Bottom of the lowest band, from local energies, in a rectangular lattice with plane group p2gg

A particle in the infinite continuum has H = −∇² + V, where

V = 4 C₁ + 2.5 C₂
C₁ = sin x sin 2y
C₂ = sin 2x sin y

The coordinates are the phases bᵢ·r of the cell's reciprocal basis, so ∇² = ∂x² + 0.75∂y², with energies in units of ħ²b₁²/2m. Reciprocal vectors G = (h, j) have integer entries, and |G|² = h² + 0.75j². Bound the least energy E₀, which is measured from V's mean.

Bounds are rounded outwards (lower ones down, upper ones up). Percentages come from the printed numbers.

Term by term V ≥ −(4×1 + 2.5×1) = −6.5, and subdividing the cell proves V ≥ v = −5.08. To improve on E₀ ≥ −5.08, write H = (∇ + ∇S)†·(∇ + ∇S) + ε, with S real and periodic. Here ε = V + ∇²S − |∇S|² is the local energy of exp(−S). The first term is nonnegative and annihilates exp(−S), so min ε ≤ E₀ ≤ max ε (Barta).

Build S from C₁ and C₂. Each symmetrized wave C below has −∇²C = tC, so its coefficient in ∇Cᵢ·∇Cⱼ is that in CᵢCⱼ times (tᵢ + tⱼ − t)/2.

wave | t | size at most
C₁ | 4 | 1
C₂ | 4.75 | 1
C₃ = cos x cos y | 1.75 | 1
C₄ = cos 2y | 3 | 1
C₅ = cos 2x | 4 | 1
C₆ = cos x cos 3y | 7.75 | 1
C₇ = cos 3x cos y | 9.75 | 1
C₈ = cos 4y | 12 | 1
C₉ = cos 3x cos 3y | 15.75 | 1
C₁₀ = cos 4x | 16 | 1
C₁₁ = cos 2x cos 4y | 16 | 1
C₁₂ = cos 4x cos 2y | 19 | 1

C₁² = 1/4 − (1/4) C₅ − (1/4) C₈ + (1/4) C₁₁, so |∇C₁|² = 1 − (1/2) C₅ + (1/2) C₈ − C₁₁
C₁C₂ = (1/4) C₃ − (1/4) C₆ − (1/4) C₇ + (1/4) C₉, so ∇C₁·∇C₂ = (7/8) C₃ − (1/8) C₆ + (1/8) C₇ − (7/8) C₉
C₂² = 1/4 − (1/4) C₄ − (1/4) C₁₀ + (1/4) C₁₂, so |∇C₂|² = 19/16 − (13/16) C₄ + (13/16) C₁₀ − (19/16) C₁₂

For S = s₁C₁ + s₂C₂, ε has mean −s₁² − 1.1875 s₂², and its terms include C₁ times 4 − 4 s₁ and C₂ times 2.5 − 4.75 s₂.

The coefficients 1 and 10/19 would make ∇²S cancel V. Tuned for a term-by-term estimate, S = 0.41 C₁ + 0.39 C₂ gives
ε = −0.34871875 + 2.36 C₁ + 0.6475 C₂ − 0.279825 C₃ + 0.12358125 C₄ + 0.08405 C₅ + 0.039975 C₆ − 0.039975 C₇ − 0.08405 C₈ + 0.279825 C₉ − 0.12358125 C₁₀ + 0.1681 C₁₁ + 0.18061875 C₁₂.
The waves add up to at most 4.412 in size, so E₀ ≥ −4.77.

Tuned for the true minimum, S = 0.61 C₁ + 0.34 C₂ gives
ε = −0.509375 + 1.56 C₁ + 0.885 C₂ − 0.36295 C₃ + 0.093925 C₄ + 0.18605 C₅ + 0.05185 C₆ − 0.05185 C₇ − 0.18605 C₈ + 0.36295 C₉ − 0.093925 C₁₀ + 0.3721 C₁₁ + 0.137275 C₁₂.
Subdivision proves −2.15 ≤ ε ≤ 2.0 everywhere.

Since min ε is concave in S, it can be maximized numerically, and then proved by subdivision. The listed waves join S in order of their terms' sizes in the last ε above. The shortfall is measured from the upper end of −1.2907 ≤ E₀ ≤ −1.2906, which Ritz's method and a Schur complement give in 448 fully symmetric functions (the ground state is positive, so it has that symmetry).

waves in S | rounded coefficients of C₁, C₂ | E₀ ≥ | relative shortfall | time
C₁ and C₂ | 0.60, 0.34 | −2.148 | 66% | 45 ms
+ C₃, C₁₁ | 0.74, 0.35 | −1.869 | 45% | 48 ms
+ C₅, C₈, C₉ | 0.80, 0.42 | −1.704 | 32% | 81 ms
+ C₄, C₆, C₇, C₁₀, C₁₂ | 0.78, 0.45 | −1.509 | 17% | 0.1 s
+ 12 more from the previous row's ε | 0.87, 0.47 | −1.362 | 5.5% | 0.3 s
+ 24 more from the previous row's ε | 0.92, 0.48 | −1.310 | 1.5% | 1.9 s

Add one wave to C₁ and C₂ and optimize again, for six of the ten others. C₃ with a rounded coefficient of 0.060 gives E₀ ≥ −2.122 (removing 3.0% of the shortfall), C₅ with 0.023 gives −2.059 (10%), C₈ with −0.010 gives −2.055 (11%), C₁₁ with 0.035 gives −1.894 (30%) and C₁₂ with 0.0070 gives −2.048 (12%). C₉ removes little or nothing.

Second-order perturbation theory gives −4²×(1/4)/4 − 2.5²×(1/4)/4.75 ≈ −1.329, which is provably too low, by about 3.0% of |E₀|.